Is there a gap in a qutrit chain with the moves 01 ↔ 20, 10 ↔ 22 and 11 ↔ 21?

Each site of an infinite chain has the states |0⟩, |1⟩, |2⟩, and H = Σhᵢ, where hᵢ acts on 2 consecutive sites as 2P₁ + 3P₂ + P₃ + P₄, with orthogonal projectors on
P₁: |01⟩ − |20⟩
P₂: |10⟩ − |22⟩
P₃: 3|11⟩ − 2|21⟩
P₄: |02⟩
Bound Δ, the infimum of the positive spectrum over all finite defects and domain walls between zero-energy states.

All bounds are rounded outwards (lower ones down, upper ones up). The percentage width comes from the printed bounds, as does the percentage after “at least”, which is rounded down.

Up to period 3, the repeating pattern on which no term acts is 0.

Upper bounds. H maps a finite defect in such patterns only to other shapes and positions of it, and any positive level among these is at least Δ (z is the Bloch phase per step, tried at ±1). A search of hundreds of defects for low levels gave this example:
- …000 20201 000… reaches more than 1000 shapes. Keeping 3, 10, 40, 200, 1000 of them, always adding the narrowest neighbour (widths up to 5, 5, 5, 6, 7), and minimizing ⟨H²⟩/⟨H⟩, which ignores zero modes, gives Δ ≤ 4.05, 0.805, 0.739, 0.726, 0.724, the last at z = 1.

On 3 sites, h₁+h₂ splits the strings on which it acts into connected classes:
001 020 (and 1 more with this spectrum): [[1,−1], [−1,2]], characteristic polynomial x² − 3x + 1, eigenvalues (3 − √5)/2, (3 + √5)/2
002: 1
010 022 200: [[5,−3,−2], [−3,5,0], [−2,0,2]]/2, characteristic polynomial 2x³ − 12x² + 16x − 3, eigenvalues 0.224, 1.61, 4.17
011 021 100 201 220: [[44,−12,0,−26,0], [−12,34,0,0,0], [0,0,39,0,−39], [−26,0,0,52,−26], [0,0,−39,−26,65]]/26, characteristic polynomial 26x⁵ − 234x⁴ + 715x³ − 876x² + 384x − 27, eigenvalues 0.0861, 0.777, 1.45, 2.66, …
101 111 120 121 211 221: [[65,0,−26,0,0,−39], [0,36,0,−12,−12,0], [−26,0,26,0,0,0], [0,−12,0,8,0,0], [0,−12,0,0,26,−12], [−39,0,0,0,−12,47]]/26, eigenvalues 0, 0.125, 0.725, 1.37, 1.84, …
102 110 122 210 222: [[65,0,0,0,−39], [0,57,−39,−12,0], [0,−39,39,0,0], [0,−12,0,47,−39], [−39,0,0,−39,78]]/26, characteristic polynomial 104x⁵ − 1144x⁴ + 4238x³ − 6006x² + 2583x − 243, eigenvalues 0.130, 0.511, 2.15, 3.43, …
112 212: [[9,−6], [−6,4]]/13, eigenvalues 0, 1

Lower bounds. Let εₘ be the least nonzero level of m consecutive terms with open ends. Terms more than 1 apart commute, so their products are ≥ 0, and ‖h‖ ≤ 3. Squaring the block and adding its translates, as Knabe did, then gives Δ ≥ (mεₘ − 3)/(m − 1), which no length below makes positive. More flexibly, a semidefinite program makes Σᵢⱼhᵢhⱼ/(m − |i − j|) − γΣhᵢ/m + Y⊗1 − 1⊗Y ≥ 0 on the block, where Y acts on the excited states of m − 1 terms, within each class of strings that they connect. Over all translates Y cancels and only distant products are missing, so H² ≥ γH and Δ ≥ γ.
m | largest matrix | εₘ ≥ | in the class of | unknowns in Y | γ | seconds
2 | 6 | 0.0860 | 011 | 4 | fails (≈ −1.5) | 0.03
3 | 32 | 0.0658 | 0101 | 59 | 0.0379 | 0.09
4 | 113 | 0.1005 | 01012 | 744 | 0.304 | 0.7
5 | 356 | 0.1710 | 001012 | – | not run | 0.1

What mattered at m = 4. Each version of that inequality is limited by a worst block state (uncertified), whose products at distance 0, 1, … add up to about the best γ, in units of its energy. With Y = 0 it has 10, 46, 40, 4% of its energy on successive terms, whereas Y forces equal shares.
version | % of its energy in the leading parts of h | products by distance | γ
Y = 0 | P₂: 31, P₄: 30, P₃: 28, P₁: 11 | 1.734, −2.199, 0.155, 0.007 | none
no products beyond distance 1 | P₄: 41, P₁: 23, P₃: 21, P₂: 15 | 1.522, −1.665 | none
full | P₃: 76, P₄: 10, P₂: 9, P₁: 5 | 1.235, −1.162, 0.167, 0.064 | 0.304

So 0.304 ≤ Δ ≤ 0.724, a width of 58% of the upper bound. The level ε₅ ≤ 0.1711, with 12, 23, 38, 24, 3% of its energy on successive terms, lies at least 43% below Δ: the ends put it inside the bulk gap.